Li₃He¹⁰⁺ as a square, lowest π state: a lower bound from the local energy of a combination of Slater functions

An electron moves around these fixed nuclei, with positions (x, y, z) in bohr:
  1: charge 2 at (0.97, 0.97, 0)
  2: charge 3 at (−0.63, 0.97, 0)
  3: charge 3 at (−0.63, −0.63, 0)
  4: charge 3 at (0.97, −0.63, 0)
E is the lowest level that is odd in z. In atomic units, without the constant repulsion between the nuclei, H = −∇²/2 + V, where V is the sum over the nuclei of −(charge)/(distance from the nucleus). The lowest such state is χ = z times a positive function, as it has no nodes beyond those that its symmetry forces. Since ∇²χ = 0, ∇²(χf) = χΔf, where Δf = ∇²f + 2∇χ·∇f/χ.
A variational calculation with many Gaussians gives E ≈ −5.744 (computed). The task is to prove a lower bound without a basis set.

Terms that are alike share a coefficient, and are written as sums:
  Σ is over all the nuclei
  Σ_A is over nucleus 1
  Σ_C is over nucleus 3
  Σ_K is over the pairs (1, 2) and (1, 4), 1.6 apart
  Σ_L is over the pairs (2, 3) and (4, 3), 1.6 apart
  Σ_M is over the pair (1, 3), 2.3 apart
  Σ_N is over the pair (2, 4), 2.3 apart
  Σ_T is over the triples (1, 2, 3) and (1, 4, 3)
Inside a sum, a, b and d are the electron's distances from the first, second and third nucleus. So |∇a| = 1 and Δa = 4/a, and c = ∇a·∇b is the cosine of the angle between the directions to the two nuclei. Also r² = x² + y² + z².

For a positive function P, which may have cusps but no kink across a surface, the local energy of φ = χP is
  W = Hφ/φ = V − ΔP/(2P).
For any state ψ of this symmetry, integration by parts gives ⟨ψ|H − W|ψ⟩ = ∫|∇ψ − ψ∇φ/φ|²/2 ≥ 0, so E ≥ inf W (Barta's inequality). If P is a linear combination of fixed functions, W ≥ a given bound is one linear constraint on the coefficients for each point, so the best bound comes from linear programs, and needs no integrals. Only a few constraints are active. Adding a multiple of f to P changes W at the rate ((V − W)f − Δf/2)/P. The sum of these rates, weighted by the active constraints' Lagrange multipliers, is the rate at which the best bound starts to change, so it gives the coefficient's sign. The exception is an f that outgrows P far away, as a negative coefficient would then make P negative. Limits are for ε → 0⁺. Where W diverges, the constraint is that its leading coefficient is not negative, and the rates are those of that coefficient. The rates use the printed coefficients. Multipliers and optimized values are only computed. The multipliers add up to 1, apart from those where W diverges, and negligible ones are left out. “Proved” means that P > 0 and W ≥ the bound were verified for all configurations by interval arithmetic on boxes, with 1/r as a coordinate far away, and with each pole bounded through its coefficient. Proved bounds are rounded down, and the gaps and their percentages come from the bounds and E as printed.

Far away, W tends to −k²/2 if P falls off as exp(−kr), so the bound can only approach E if k ≤ √(−2E) ≈ 3.39. Start with equal orbitals on all the nuclei, P = Σ(exp(−3a)). At a nucleus, W has a pole with coefficient 6/P minus the charge. For one nucleus of each kind:
  nucleus 1: P ≈ 1.018, coefficient 3.894
  nucleus 2: P ≈ 1.018, coefficient 2.894
  nucleus 3: P ≈ 1.018, coefficient 2.894
No pole is negative, and E ≥ −9 is proved, which leaves a gap of 3.3 to the computed E. W is lowest at (0.1, 0.1, 0), 1.0 from nucleus 3, which is constraint (1).

Each new term comes from a scan of simple ones, with exponents and constants sized from the variational calculation. Every candidate in turn is added, with all the coefficients roughly optimized, and is set aside if that fails or makes them very large. One of the rest is picked by how close its bound comes to the computed E, with a penalty for a long formula. The other candidates shown are sampled afterwards, favouring those that gain, but leaving out any that beat it or nearly tie. Pairs of the candidates shown are tried too, though some may be skipped. A pair is kept only if it looks clearly better than those tried that include the term picked and have no tiny coefficient. The search also tries dropping a term that it added earlier. These tries are reported only when they are adopted.

Round 1. About 130 candidates are tried for a term βf, including these:
  f = exp(−3√(1 + r²)), Δf = (9r²/(1 + r²) + 3r²/((1 + r²)√(1 + r²)) − 15/√(1 + r²)) exp(−3√(1 + r²)).
  f = Σ_M(exp(−1.5a − 3b)), Δf = Σ_M((−6/a − 12/b + 11.25 + 9c) exp(−1.5a − 3b)).
  f = Σ_M((a + b) exp(−1.5a − 1.5b)), Δf = Σ_M((4/a + 4/b − 18 − 6a/b − 6b/a + 4.5a + 4.5b − 6c + 4.5ac + 4.5bc) exp(−1.5a − 1.5b)). It outgrows P far away, so β ≥ 0.
  f = Σ_K((a² − b²) exp(−4a)), Δf = Σ_K((−32a + 16b²/a + 16a² − 16b² + 16bc) exp(−4a)).
  f = Σ_T(exp(−a − b − d)).
With all the coefficients optimized again:
  f | rate at (1) | best β | bound
  exp(−3√(1 + r²)) | 2.3 | 6.9 | −6.9
  Σ_M(exp(−1.5a − 3b)) | 0.33 | 25 | −7.4
  Σ_M((a + b) exp(−1.5a − 1.5b)) | 1.6 | 5.0 | −7.3
  Σ_K((a² − b²) exp(−4a)) | 0.91 | 0.13 | −8.8
  Σ_T(exp(−a − b − d)) | 1.9 | 19 | −6.3
Keep Σ_T(exp(−a − b − d)), so that P = Σ(exp(−3a)) + β Σ_T(exp(−a − b − d)).
With β = 20, E ≥ −6.28 is proved, which leaves a gap of 0.54.
At the optimum, the active constraint is:
  (1) (0, −1.4, 0), 0.99 from nucleus 3: multiplier 1

Round 2. About 130 candidates are tried for a term γf, including these:
  f = Σ_K((a + b)² exp(−1.5a − 1.5b)), Δf = Σ_K((8(a + b)/a − 6(a + b)²/a + 8(a + b)/b − 6(a + b)²/b + 4(1 + c) − 12(1 + c)(a + b) + 4.5(1 + c)(a + b)²) exp(−1.5a − 1.5b)). It outgrows P far away, so γ ≥ 0.
  f = Σ_N(exp(−3a − 1.5b) + exp(−1.5a − 3b)), Δf = Σ_N((−12/a − 6/b + 11.25 + 9c) exp(−3a − 1.5b) + (−6/a − 12/b + 11.25 + 9c) exp(−1.5a − 3b)).
  f = Σ_L(ab exp(−2a − 2b)), Δf = Σ_L((4a/b + 4b/a − 12a − 12b + 2c + 8ab − 4ac − 4bc + 8abc) exp(−2a − 2b)).
  f = Σ_A(exp(−4a)), Δf = Σ_A((16 − 16/a) exp(−4a)).
  f = Σ_T((a + b + d) exp(−a − b − d)). It outgrows P far away, so γ ≥ 0.
One more from the sample is left out, because its weighted sum of rates is unreliable.
With all the coefficients optimized again:
  f | rate at (1) | best γ | bound
  Σ_K((a + b)² exp(−1.5a − 1.5b)) | −0.13 | no gain (meaning under about 1% of what is left to gain)
  Σ_N(exp(−3a − 1.5b) + exp(−1.5a − 3b)) | −0.0066 | −6.5 | −6.23
  Σ_L(ab exp(−2a − 2b)) | 0.11 | 3.5 | −6.03
  Σ_A(exp(−4a)) | −0.00074 | no gain
  Σ_T((a + b + d) exp(−a − b − d)) | 0.059 | 1.1 | −6.25
Keep Σ_L(ab exp(−2a − 2b)), so that P = Σ(exp(−3a)) + β Σ_T(exp(−a − b − d)) + γ Σ_L(ab exp(−2a − 2b)).
With γ = 3.5 and β = 13, E ≥ −6.03 is proved, which leaves a gap of 0.29.
At the optimum, the active constraint is:
  (1) (−0.06, −0.85, 0), 0.61 from nucleus 3: multiplier 1

Round 3. About 130 candidates are tried for a term δf, including these:
  f = Σ_A(a² exp(−3a)), Δf = Σ_A((10 − 24a + 9a²) exp(−3a)). It outgrows P far away, so δ ≥ 0.
  f = Σ_L(exp(−0.6a − 2.4b)), Δf = Σ_L((−2.4/a − 9.6/b + 0.36(17 + 8c)) exp(−0.6a − 2.4b)).
  f = Σ_L(exp(−1.5a − 1.5b)), Δf = Σ_L((−6/a − 6/b + 4.5 + 4.5c) exp(−1.5a − 1.5b)).
  f = Σ_M((b − a) exp(−3b)), Δf = Σ_M((−4/a + 4/b − 18 + 12a/b − 9a + 9b + 6c) exp(−3b)).
With all the coefficients optimized again:
  f | rate at (1) | best δ | bound
  Σ_A(a² exp(−3a)) | −0.046 | no gain
  Σ_L(exp(−0.6a − 2.4b)) | 0.50 | 0.18 | −5.972
  Σ_L(exp(−1.5a − 1.5b)) | 0.30 | 2.4 | −5.935
  Σ_M((b − a) exp(−3b)) | −0.096 | −0.098 | −6.023
Keep Σ_L(exp(−1.5a − 1.5b)), so that P = Σ(exp(−3a)) + β Σ_T(exp(−a − b − d)) + γ Σ_L(ab exp(−2a − 2b)) + δ Σ_L(exp(−1.5a − 1.5b)).
With δ = 2, γ = 5 and β = 15, E ≥ −5.94 is proved, which leaves a gap of 0.20.
At the optimum, the active constraints are:
  (1) (0.2, 0.2, 1.4), 1.8 from nuclei 1, 2, 3 and 4: multiplier 0.6
  (2) (−0.53, −0.54, 0.65), 0.66 from nucleus 3: multiplier 0.4

Round 4. So far k = 3. Try other values in P = Σ(exp(−ka)) + β Σ_T(exp(−ka/3 − kb/3 − kd/3)) + γ Σ_L(ab exp(−2a − 2b)) + δ Σ_L(exp(−0.5ka − 0.5kb)), with k/3 rounded up to two digits, optimizing the coefficients for each:
  k = 2.4: −6.432
  k = 2.7: −6.038
  k = 2.9: −5.916
  k = 3: −5.935
  k = 3.1: −6.270
  k = 3.3: −6.363
Keep k = 2.9, so that P = Σ(exp(−2.9a)) + β Σ_T(exp(−0.97a − 0.97b − 0.97d)) + γ Σ_L(ab exp(−2a − 2b)) + δ Σ_L(exp(−1.45a − 1.45b)).
With δ = 4, γ = 5 and β = 15.5, E ≥ −5.918 is proved, which leaves a gap of 0.17.
At the optimum, the active constraints are:
  (1) (0.1, 0.1, 1), 1.4 from nucleus 3: multiplier 0.54
  (2) (−0.5, −0.5, 0.6), 0.63 from nucleus 3: multiplier 0.46

Round 5. About 130 candidates are tried for a term ηf, including these:
  f = Σ_L(a² exp(−2.9b)), Δf = Σ_L((10 − 11.6a²/b + 8.41a² − 11.6ac) exp(−2.9b)). It outgrows P far away, so η ≥ 0.
  f = Σ_K(exp(−2a − 2b)), Δf = Σ_K((−8/a − 8/b + 8 + 8c) exp(−2a − 2b)).
  f = z² exp(−4√(1 + r²)), Δf = (6 + 16r²z²/(1 + r²) + 4r²z²/((1 + r²)√(1 + r²)) − 36z²/√(1 + r²)) exp(−4√(1 + r²)).
  f = Σ_L((a − b)² exp(−1.45a − 1.45b)), Δf = Σ_L((8(a − b)/a − 5.8(a − b)²/a − 8(a − b)/b − 5.8(a − b)²/b + 4(1 − c) + 4.205(1 + c)(a − b)²) exp(−1.45a − 1.45b)).
  f = Σ_L(exp(−0.58a − 2.32b)), Δf = Σ_L((−2.32/a − 9.28/b + 0.3364(17 + 8c)) exp(−0.58a − 2.32b)).
  f = Σ_N(ab exp(−2a − 2b)), Δf = Σ_N((4a/b + 4b/a − 12a − 12b + 2c + 8ab − 4ac − 4bc + 8abc) exp(−2a − 2b)).
  f = Σ_L(exp(−2.9b)/(3 + a)), Δf = Σ_L((−11.6/(b(3 + a)) + 8.41/(3 + a) − 4/(a(3 + a)²) + 5.8c/(3 + a)² + 2/(3 + a)³) exp(−2.9b)).
With all the coefficients optimized again:
  f | rates at (1), (2) | weighted sum | best η | bound
  Σ_L(a² exp(−2.9b)) | −0.26, 0.14 | −0.076 | no gain
  Σ_K(exp(−2a − 2b)) | −0.014, −0.0061 | −0.010 | no gain
  z² exp(−4√(1 + r²)) | 0.020, −0.0045 | 0.0087 | 0.96 | −5.909
  Σ_L((a − b)² exp(−1.45a − 1.45b)) | −0.054, 0.19 | 0.058 | 0.94 | −5.892
  Σ_L(exp(−0.58a − 2.32b)) | −0.040, 0.25 | 0.093 | 0.21 | −5.902
  Σ_N(ab exp(−2a − 2b)) | 0.0089, −0.0065 | 0.0018 | 1.8 | −5.912
  Σ_L(exp(−2.9b)/(3 + a)) | −0.018, 0.11 | 0.041 | 0.37 | −5.905
Keep Σ_L((a − b)² exp(−1.45a − 1.45b)), so that P = Σ(exp(−2.9a)) + β Σ_T(exp(−0.97a − 0.97b − 0.97d)) + γ Σ_L(ab exp(−2a − 2b)) + δ Σ_L(exp(−1.45a − 1.45b)) + η Σ_L((a − b)² exp(−1.45a − 1.45b)).
With η = 0.9, δ = 4, γ = 7 and β = 22, E ≥ −5.894 is proved, which leaves a gap of 0.15.
At the optimum, the active constraints are:
  (1) (−0.2, −0.2, 1), 1.2 from nucleus 3: multiplier 0.86
  (2) (−0.35, 0.75, 0), 0.36 from nucleus 2: multiplier 0.14

Round 6. About 130 candidates are tried for a term ζf, including these:
  f = Σ_M(exp(−2.9a)/(1 + b)), Δf = Σ_M((−11.6/(a(1 + b)) + 8.41/(1 + b) − 4/(b(1 + b)²) + 5.8c/(1 + b)² + 2/(1 + b)³) exp(−2.9a)).
  f = Σ_K(exp(−2.9b)/(1 + a)), Δf = Σ_K((−11.6/(b(1 + a)) + 8.41/(1 + a) − 4/(a(1 + a)²) + 5.8c/(1 + a)² + 2/(1 + a)³) exp(−2.9b)).
  f = Σ_L(ab exp(−1.45a − 1.45b)), Δf = Σ_L((4a/b + 4b/a − 2.9a(3 + c) − 2.9b(3 + c) + 2c + 4.205ab(1 + c)) exp(−1.45a − 1.45b)). It outgrows P far away, so ζ ≥ 0.
  f = z² exp(−4√(1 + r²)).
  f = Σ_C(a exp(−4a)), Δf = Σ_C((4/a − 24 + 16a) exp(−4a)).
With all the coefficients optimized again:
  f | rates at (1), (2) | weighted sum | best ζ | bound
  Σ_M(exp(−2.9a)/(1 + b)) | −0.0046, −0.026 | −0.0076 | −3.0 | −5.868
  Σ_K(exp(−2.9b)/(1 + a)) | −0.021, 0.37 | 0.034 | 1.6 | −5.875
  Σ_L(ab exp(−1.45a − 1.45b)) | 0.0400, −0.263 | −0.0024 | no gain
  z² exp(−4√(1 + r²)) | 0.013, −0.0073 | 0.010 | 7.8 | −5.856
  Σ_C(a exp(−4a)) | −0.0094, −0.018 | −0.011 | −4.0 | −5.873
Keep z² exp(−4√(1 + r²)), so that P = Σ(exp(−2.9a)) + β Σ_T(exp(−0.97a − 0.97b − 0.97d)) + γ Σ_L(ab exp(−2a − 2b)) + δ Σ_L(exp(−1.45a − 1.45b)) + η Σ_L((a − b)² exp(−1.45a − 1.45b)) + ζz² exp(−4√(1 + r²)).
With ζ = 8, η = 3, δ = 6, γ = 10.5 and β = 35, E ≥ −5.859 is proved, which leaves a gap of 0.12.

In all, P = Σ(exp(−2.9a)) + 35 Σ_T(exp(−0.97a − 0.97b − 0.97d)) + 10.5 Σ_L(ab exp(−2a − 2b)) + 6 Σ_L(exp(−1.45a − 1.45b)) + 3 Σ_L((a − b)² exp(−1.45a − 1.45b)) + 8z² exp(−4√(1 + r²))
gives E ≥ −5.859. The gap is 2.0% of the binding energy, −E.